⁸¹Ga in the f5/2–p3/2–p1/2–g9/2 shell model with a contact force, spin 5/2

⁸¹Ga is modelled as three protons outside an inert ⁷⁸Ni core, in the finite basis of the orbits 0f5/2, 1p3/2, 1p1/2 and 0g9/2 at ε = 0, 1.1, 2.5 and 4 MeV. They interact only through the contact force −C b³ δ(r₁ − r₂), for oscillator orbitals of length b, with C = 60 MeV. Bound E, the lowest of the 26 levels with spin I = 5/2 and either parity.

Bounds are rounded outwards (lower ones down, upper ones up). Gaps come from the printed numbers, and each set of other percentages is rounded to sum to 100%, counting any unlisted rest.

Some diagonal elements of the interaction V, in MeV:
f5/2–f5/2, J = 0, 2, 4: −2.19, −0.50, −0.21
f5/2–p3/2, J = 1…4: 0, −0.14, 0, −0.47
f5/2–p1/2, J = 2, 3: −0.49, 0
p3/2–p3/2, J = 0, 2: −2.16, −0.43
p3/2–p1/2, J = 1, 2: 0, −0.86
p1/2–p1/2, J = 0: −1.08
Between J = 0 pairs in f5/2, p3/2, p1/2, g9/2, V ≈ [−2.19, −1.01, −0.71, −2.35; −1.01, −2.16, −1.53, −1.21; −0.71, −1.53, −1.08, −0.85; −2.35, −1.21, −0.85, −2.87].

Average over all determinants of (f5/2)³. Pair counts times means of the unrounded V are 3·(−0.438) for f5/2–f5/2. With Σε = 0, this centroid, taken without regard to spin, is −1.31.

H is the sum over 3 pairs of V + (ε₁ + ε₂)/2, whose lowest eigenvalues are at least −4.561 (J = 0⁺), −0.911 (J = 2⁺), −0.799 (J = 0⁺) and −0.331 (J = 4⁺). So E ≥ 3·(−4.561) ≥ −13.69. By Sasaki's bound one pair state holds at most (3 − 1)/2 = one pair, so filling the multiplets gives E ≥ 1·(−4.561) + 2·(−0.911) ≥ −6.39.

Minimizing ⟨H⟩ over two-body density matrices that obey necessary conditions gives a lower bound. Coupled to good angular momentum, the matrix has 65 entries, with ⟨I²⟩ = 35/4 (which fixes the spin only on average). D, Q and G require ⟨O†O⟩ ≥ 0 for O = aa, a†a† and a†a, and T1 and T2 require ⟨O†O + OO†⟩ ≥ 0 for a†a†a† and a†a†a, in blocks labelled by the rank and parity of O. Where a row's optimum clearly violates a block not yet imposed, one is named.
conditions | blocks, largest size | E ≥ | gap | violated eigenvalue | time
D | 13, 6 | −9.46 | 281% | G(1⁺): −0.18 | 30 ms
DQ | 26, 6 | −9.46 | 281% | G(1⁺): −0.18 | 30 ms
DG | 29, 9 | −5.04 | 74% | T2(1/2⁻): −0.023 | 60 ms
DQG | 42, 9 | −5.04 | 74% | T2(1/2⁻): −0.023 | 60 ms
+T1 | 63, 16 | −5.04 | 74% | T2(1/2⁻): −0.023 | 0.1 s
+T2 | 88, 50 | −4.83 | 64% | – | 0.6 s
From above, diagonalization in the better parity sector (64 states, 10 ms) gives −3.45. So −4.83 ≤ E ≤ −3.45 MeV, with the lower bound from the +T2 row, whose own certificate isn't printed. Gaps to that upper bound are shares of 2.14 MeV, the trial state's gain below the centroid.

In the trial state, the DQG certificate's squares make up its gap of 1.59 MeV (G 94%, D 6%). Of its 16 G blocks, these matter most. Listed, from unrounded values, are the lowest eigenvalue at the DQ optimum, the MeV lost if the block is dropped, its squares' value in the trial state, and the main transitions in its leading square.
block | eigenvalue | loss | value | transitions
(1⁺) | −0.18 | 0.55 | 0.41 | 31% g9/2→g9/2, 24% p1/2→p3/2, 20% p1/2→p1/2
(3⁺) | −0.18 | 0.41 | 0.65 | 85% g9/2→g9/2, 13% f5/2→f5/2
(2⁻) | −0.08 | 0.10 | 0.19 | 93% g9/2→f5/2, 7% f5/2→g9/2
(2⁺) | −0.15 | 0.019 | 0.17 | 47% p3/2→f5/2, 30% p1/2→f5/2, 17% f5/2→p3/2
(3⁻) | −0.05 | 0.019 | 0.08 | 63% g9/2→f5/2, 25% g9/2→p3/2, 7% p3/2→g9/2

The orbits' occupations (uncertified), and the number of pairs in the fullest J = 0 state:
optimum | f5/2 | p3/2 | p1/2 | g9/2 | pairs
DQ | 1.43 | 0.71 | 0.24 | 0.62 | 2.30
DQG | 2.01 | 0.51 | 0.12 | 0.36 | 1.30
+T1 | 2.01 | 0.51 | 0.12 | 0.36 | 1.30
+T2 | 1.97 | 0.54 | 0.12 | 0.37 | 1.28
diagonalization | 2.39 | 0.37 | 0.08 | 0.17 | 0.76

The lowest level of each of these spins, with the same H, has these two lower bounds and upper bound:
I | DQG | +T2 | E ≤
1/2 | −5.44 | −5.40 | −1.41
3/2 | −5.30 | −5.20 | −2.66
5/2 | −5.04 | −4.83 | −3.45
7/2 | −4.55 | −4.26 | −0.12
9/2 | −3.83 | −3.46 | −0.98
11/2 | −2.92 | −2.44 | 0.10
13/2 | −1.70 | −1.21 | 2.40
These figures can't order I = 1/2, 3/2, 7/2 or 9/2 against I = 5/2. Above the I = 5/2 level, I = 11/2 lies at 1.01 to 4.93 and I = 13/2 lies at 2.24 to 7.23 MeV.